Random isotopes in a harmonic diamond lattice: the zero-point energy

Atoms of mass 1 on the infinite diamond lattice have one displacement x each. A site has 4 neighbours. A bond costs ½K(x_i − x_j)², with K = 1. Independently, with probability 1/4, each atom has its mass multiplied by 2.
Bound the quantum ground-state energy per atom, e, with ħ = 1.

Bounds and ranges, including those in percent, are rounded outwards (lower ends down, upper ends up). Gaps and other percentages come from the printed bounds.

Let ξ = 1 or 1/2 be the factor on an atom's inverse mass, so that ξ_k = ⟨ξᵏ⟩ = 7/8, 13/16, 25/32, 49/64, 97/128. With D the force-constant matrix in mass-weighted coordinates, e = ½ tr √D per atom. This is 0.961754 to 0.961808 if every ξ = 1, and 0.680063 to 0.680101 if every ξ = 1/2. It is jointly concave in the ξ's and, as a trace norm, jointly convex in their square roots. By Jensen's inequality, the uniform crystal with ξ = 7/8 gives e ≤ 0.89969, and that with ξ = 0.8589 ≤ ⟨√ξ⟩² gives e ≥ 0.89132. The latter is also the energy of two pure domains, up to rounding.

At most μ₀ = 1 mode per atom can have ω > 0. The moments μ_k = tr Dᵏ per atom are sums over closed walks on the atoms. Staying has the weight 4/m, and stepping along a bond −K/m. Using one atom j times brings a factor ξ_j:
μ₁ = 4ξ₁ = 7/2
μ₂ = 16ξ₂ + 4ξ₁² = 257/16
μ₃ = 64ξ₃ + 48ξ₁ξ₂ = 673/8
μ₄ = 256ξ₄ + 256ξ₁ξ₃ + 132ξ₂² + 24ξ₁²ξ₂ = 60553/128
μ₅ = 1024ξ₅ + 1280ξ₁ξ₄ + 1360ξ₂ξ₃ + 240ξ₁²ξ₃ + 240ξ₁ξ₂² = 88927/32

Now 2e sums ω over the modes, and μ_k sums ω²ᵏ. By Hölder's inequality, e ≤ ½√(μ₀μ₁) ≤ 0.9355 and e ≥ ½√(μ₁³/μ₂) ≥ 0.8168. Polynomials that are nonnegative for ω ≥ 0 and have no odd power beyond ω, summed over the modes, do better:
(ω − 1.5)²(ω − 2.5)²(ω² + 8ω + 19.75) = ω⁶ − 20.75ω⁴ + 238.1875ω² − 480ω + 277.734375 ≥ 0, so 960e ≤ 277.734375μ₀ + 238.1875μ₁ − 20.75μ₂ + μ₃, or e ≤ 0.8982.
ω(ω − 1.5)²(ω − 2.5)²(316ω³ + 2528ω² + 7201ω + 7680) = 316ω⁸ − 5597ω⁶ + 36387.25ω⁴ − 129135.9375ω² + 108000ω ≥ 0, so 216000e ≥ 129135.9375μ₁ − 36387.25μ₂ + 5597μ₃ − 316μ₄, or e ≥ 0.8743.

Such polynomials with n double roots need the moments up to μ_2n, and the best roots are Gauss nodes. The moments are exact, from an expansion in the fluctuations of ξ with the listed number of terms.
n | μ_2n/μ_(2n−1) | terms | e ≥ | e ≤ | gap/upper bound | seconds from n − 1 to n
2 | 5.62 | 112 | 0.8752 | 0.8969 | 2.4% | 0.003
3 | 6.05 | 730 | 0.8863 | 0.8933 | 0.78% | 0.006
4 | 6.31 | 4366 | 0.88947 | 0.89236 | 0.32% | 0.02
5 | 6.49 | 25504 | 0.89064 | 0.89206 | 0.16% | 0.09
6 | 6.64 | 146724 | 0.89114 | 0.89193 | 0.089% | 0.7
7 | 6.75 | 833780 | 0.89140 | 0.89187 | 0.053% | 4
In all, 0.89140 ≤ e ≤ 0.89187.

The random mixture lies 0.002% to 0.061% above two pure domains, so zero-point motion strictly favours demixing. At other probabilities, with n = 6 or the domains for the lower bound:
probability | μ₁ | μ₂ | e ≥ | e ≤ | excess over domains
0.1 | 3.8 | 18.41 | 0.93358 (domains) | 0.93396 | at most 0.041%
0.5 | 3 | 12.25 | 0.82090 (domains) | 0.82165 | at most 0.091%
0.75 | 2.5 | 8.5625 | 0.75048 (domains) | 0.75109 | at most 0.081%
0.9 | 2.2 | 6.41 | 0.70823 (domains) | 0.70861 | at most 0.054%